Diamagnetism and the Landau bound combined

(a) A particle in the plane has H = Π² + V, where Π = p − A and ħ = 2m = 1. The field curl A is B = 9r/2, and V = 2r⁴ + r²/2. Enclose its lowest energy E₀ over all angular momenta.
(b) As in (a), with V = 2r⁴ + r².

Bounds are rounded outwards (lower ones down, upper ones up). Gaps and percentages come from the rounded numbers as printed.

(a) As [Π₁, Π₂] = iB, Π² − B is a square. By the diamagnetic inequality also Π² ≥ div W − W² for any radial field W, with div W = W′ + W/r. Mixing them in shares θ and 1 − θ gives H ≥ U = V + θB + (1 − θ)(div W − W²).

θ = 1 has U = 2r⁴ + r²/2 + 9r/2, and so E₀ ≥ 0.

θ = 0 with W = r²/3 + 3r/2 has
  U = 2r⁴ + r²/2 + (−r⁴/9 − r³ − 9r²/4 + r + 3) = 17r⁴/9 − r³ − 7r²/4 + r + 3
  U − 29/10 = 17r⁴/9 − r³ − 7r²/4 + r + 1/10 = (r − 4/5)²(17r²/9 + 125r/64 + 5/32) + 199r³/2880 + 71r²/7200 ≥ 0
so E₀ ≥ 29/10 = 2.9.

θ = 1/2 with W = 8r/3 + 1/15 has
  U = 2r⁴ + r²/2 + (1/2)(9r/2) + (1/2)(−64r²/9 − 16r/45 + 1199/225 + 1/(15r)) = 2r⁴ − 55r²/18 + 373r/180 + 1199/450 + 1/(30r)
  r(U − 31/10) = 2r⁵ − 55r³/18 + 373r²/180 − 98r/225 + 1/30 = (r − 1/6)²[2r(r − 1/2)² + (8/3)(r − 61/96)² + 9/640] + 67r/8100 + 59/19440 ≥ 0
so E₀ ≥ 31/10 = 3.1.

Upper bound. Take A azimuthal, of size 3r²/2. Radial states see the potential 17r⁴/4 + r²/2. The state ψ = e^(−ar²/2) has ⟨rⁿ⁺²⟩/⟨rⁿ⟩ = (n + 2)/(2a), and kinetic energy a. So ⟨H⟩ = a + 17/(2a²) + 1/(2a), which has a minimum near a = 2.64, and a = 5/2 gives E₀ ≤ 5/2 + 34/25 + 1/5 = 203/50 = 4.06.

So 3.10 ≤ E₀ ≤ 4.06, a gap of 30% of ⟨Π²⟩ (3.24). Numerically (uncertified) E₀ ≈ 3.996. On the same scale the lower bounds 0.00, 2.90 and 3.10 miss it by 123%, 34% and 28%, and the upper by 2.0%.

(b) θ = 1 has U = 2r⁴ + r² + 9r/2, and so E₀ ≥ 0.

θ = 0 with W = r²/3 + 5r/3 has
  U = 2r⁴ + r² + (−r⁴/9 − 10r³/9 − 25r²/9 + r + 10/3) = 17r⁴/9 − 10r³/9 − 16r²/9 + r + 10/3
  U − 25/8 = 17r⁴/9 − 10r³/9 − 16r²/9 + r + 5/24 = (r − 5/6)²(17r²/9 + 55r/27 + 3/10) + r²/180 + 83r/972 ≥ 0
so E₀ ≥ 25/8 > 3.12.

θ = 1/4 with W = r²/8 + 9r/4 has
  U = 2r⁴ + r² + (1/4)(9r/2) + (3/4)(−r⁴/64 − 9r³/16 − 81r²/16 + 3r/8 + 9/2) = 509r⁴/256 − 27r³/64 − 179r²/64 + 45r/32 + 27/8
  U − 13/4 = (r − 4/5)²(509r²/256 + 1375r/512 + 25/128) + 189r³/2560 + 103r²/3200 ≥ 0
so E₀ ≥ 13/4 = 3.25.

Upper bound. Take A azimuthal, of size 3r²/2. Radial states see the potential 17r⁴/4 + r². The state ψ = e^(−ar²/2) has ⟨rⁿ⁺²⟩/⟨rⁿ⟩ = (n + 2)/(2a), and kinetic energy a. So ⟨H⟩ = a + 17/(2a²) + 1/a, which has a minimum near a = 2.70, and a = 5/2 gives E₀ ≤ 5/2 + 34/25 + 2/5 = 213/50 = 4.26.

So 3.25 ≤ E₀ ≤ 4.26, a gap of 31% of ⟨Π²⟩ (3.27). Numerically (uncertified) E₀ ≈ 4.189. On the same scale the lower bounds 0.00, 3.12 and 3.25 miss it by 128%, 33% and 29%, and the upper by 2.2%.